A moment hierarchy for spins 1/2 on a ring of 7 diamonds

All 21 sites have spin s = 1/2. H = Σ J Sᵢ·Sⱼ over 35 bonds:
J = 1 on the path 1–2–…–21, 1–3, 1–20, 1–21, 2–4, 4–6, 5–7, 7–9, 8–10, 10–12, 11–13, 13–15, 14–16, 16–18, 17–19, 19–21
It has 2,097,152 states and 1792 site symmetries. Enclose its ground-state energy E₀.

Bounds are rounded outwards (lower ones down, upper ones up). Gaps and percentages come from the printed bounds.

Luttinger–Tisza. As a matrix, J + diag(μ) ⪰ 0 for μ = 4 on {1,4,7,10,13,16,19} and 1 on {2,3,5,6,8,9,11,12,14,15,17,18,20,21}. Then H + ½Σ μSᵢ² is a sum of squares, and E₀ ≥ −½Σ μ s(s+1) = −½(7×4×0.75 + 14×1×0.75) ≥ −15.7500. With s² instead, unentangled states have ⟨H⟩ ≥ −5.2500.

Or split H into solvable pieces and their symmetry images, and add up the minima. S(A) sums the spins on the sites A:
  0.5 S₁·S(2,3,20,21) ≥ −0.5×(1/2)×(2 + 1) = −0.75 [7 images]
  0.25 S(1,2,3)² ≥ 0.25×(1/2)×(3/2) = 0.1875 [14 images]
Pairs in several pieces get their full J: 2×0.5 = 1 on 1–2, 2–3 (and pairs equivalent by symmetry). Subtract the squares' s(s+1) terms, 10.5×0.75 = 7.875. So E₀ ≥ −7×0.75 + 14×0.1875 − 7.875 = −10.5. Luttinger–Tisza's optimum would make 0.5 S₁·S(2,3,20,21) ≈ −1.50, below its minimum.

Singlets on 1–2, 4–6, 5–7, 8–9, 10–12, 11–13, 14–15, 16–18, 17–19, 20–21 give E₀ ≤ −10×0.75 = −7.5.

Matrix-product states of spin 1/2 keeping 7 and 10 multiplets (0.9 s) certify E₀ ≤ −8.6315 and −8.6315. From below, minimize ⟨H⟩ over moments that obey ⟨O†O⟩ ≥ 0 for O in a growing span of operators, and two commutator conditions that any ground state meets. Quadratics are Sᵢ·Sⱼ, Sᵢ×Sⱼ and the symmetric traceless tensors SᵢᵃSⱼᵇ. Gaps are relative to the best trial energy, −8.6315:
  the identity and the 21 spins, which is Luttinger–Tisza with the best μ (11 moments, <0.1 s): E₀ ≥ −15.7500, gap 82%
  + quadratics on the 35 bonds (55 moments, 0.1 s): E₀ ≥ −9.2637, gap 7.3%
  + quadratics on 70 pairs within distance 2 (122 moments, 0.2 s): E₀ ≥ −9.0248, gap 4.6%
  + quadratics on all 210 pairs (341 moments, 1 s): E₀ ≥ −8.8954, gap 3.1%
  + ⟨[H, Sᵢ·Sⱼ×Sₖ]⟩ = 0 (341 moments, 0.7 s): E₀ ≥ −8.8875, gap 3.0%
  + ⟨[O†, [H, O]]⟩ ≥ 0 (341 moments, 2 s): E₀ ≥ −8.8524, gap 2.6%
  + Sᵢ(Sⱼ·Sₖ) and Sᵢ·Sⱼ×Sₖ on connected sites (518 moments, 3 s): E₀ ≥ −8.7093, gap 0.90%
So −0.41473 ≤ E₀/21 ≤ −0.41102. Entanglement gains at least −5.25 + 8.6315 = 3.3815, and the enclosure's width, 0.0778, is 2.3% of that.

The quadratics gain 6.8546 in reaching −8.8954. That bound falls to −9.0818 (3% of the gain lost) without Sᵢ·Sⱼ, falls to −8.9548 (under 1% of the gain lost) without Sᵢ×Sⱼ and falls to −8.9162 (under 1% of the gain lost) without the tensors.

Uncertified mean ⟨Sᵢ·Sⱼ⟩ in the last relaxation (trial state in brackets), for 182 of the 210 pairs:
  distance 1: −0.259 (−0.264) on 28 pairs like 1–2, −0.207 (−0.179) on 7 pairs like 2–3
  distance 2: 0.133 (0.131) on 7 pairs like 1–4, 0.017 (0.024) on 28 pairs like 2–5
  distance 3: −0.017 (−0.020) on 28 pairs like 1–5
  distance 4: 0.015 (0.015) on 7 pairs like 1–7, 0.007 (0.000) on 28 pairs like 2–8
  distance 5: −0.005 (0.000) on 28 pairs like 1–8
  distance 6: 0.003 (0.000) on 7 pairs like 1–10
  distance 7: −0.005 (0.000) on 14 pairs like 1–11
The pieces' gap of 22% arises as the trial state's unrounded correlations give 0.5 S₁·S(2,3,20,21) ≈ −0.53 against −0.75 and 0.25 S(1,2,3)² ≈ 0.21 against 0.1875.

With ⟨H⟩ at most the trial energy, quadratics and commutators certify that in any ground state ⟨Sᵢ·Sⱼ⟩, averaged over the 7 pairs like 2–3, is in [−0.266, 0.187], which leaves its sign open. Likewise S(S+1) ≤ 13.9, so the total spin is at most 5/2.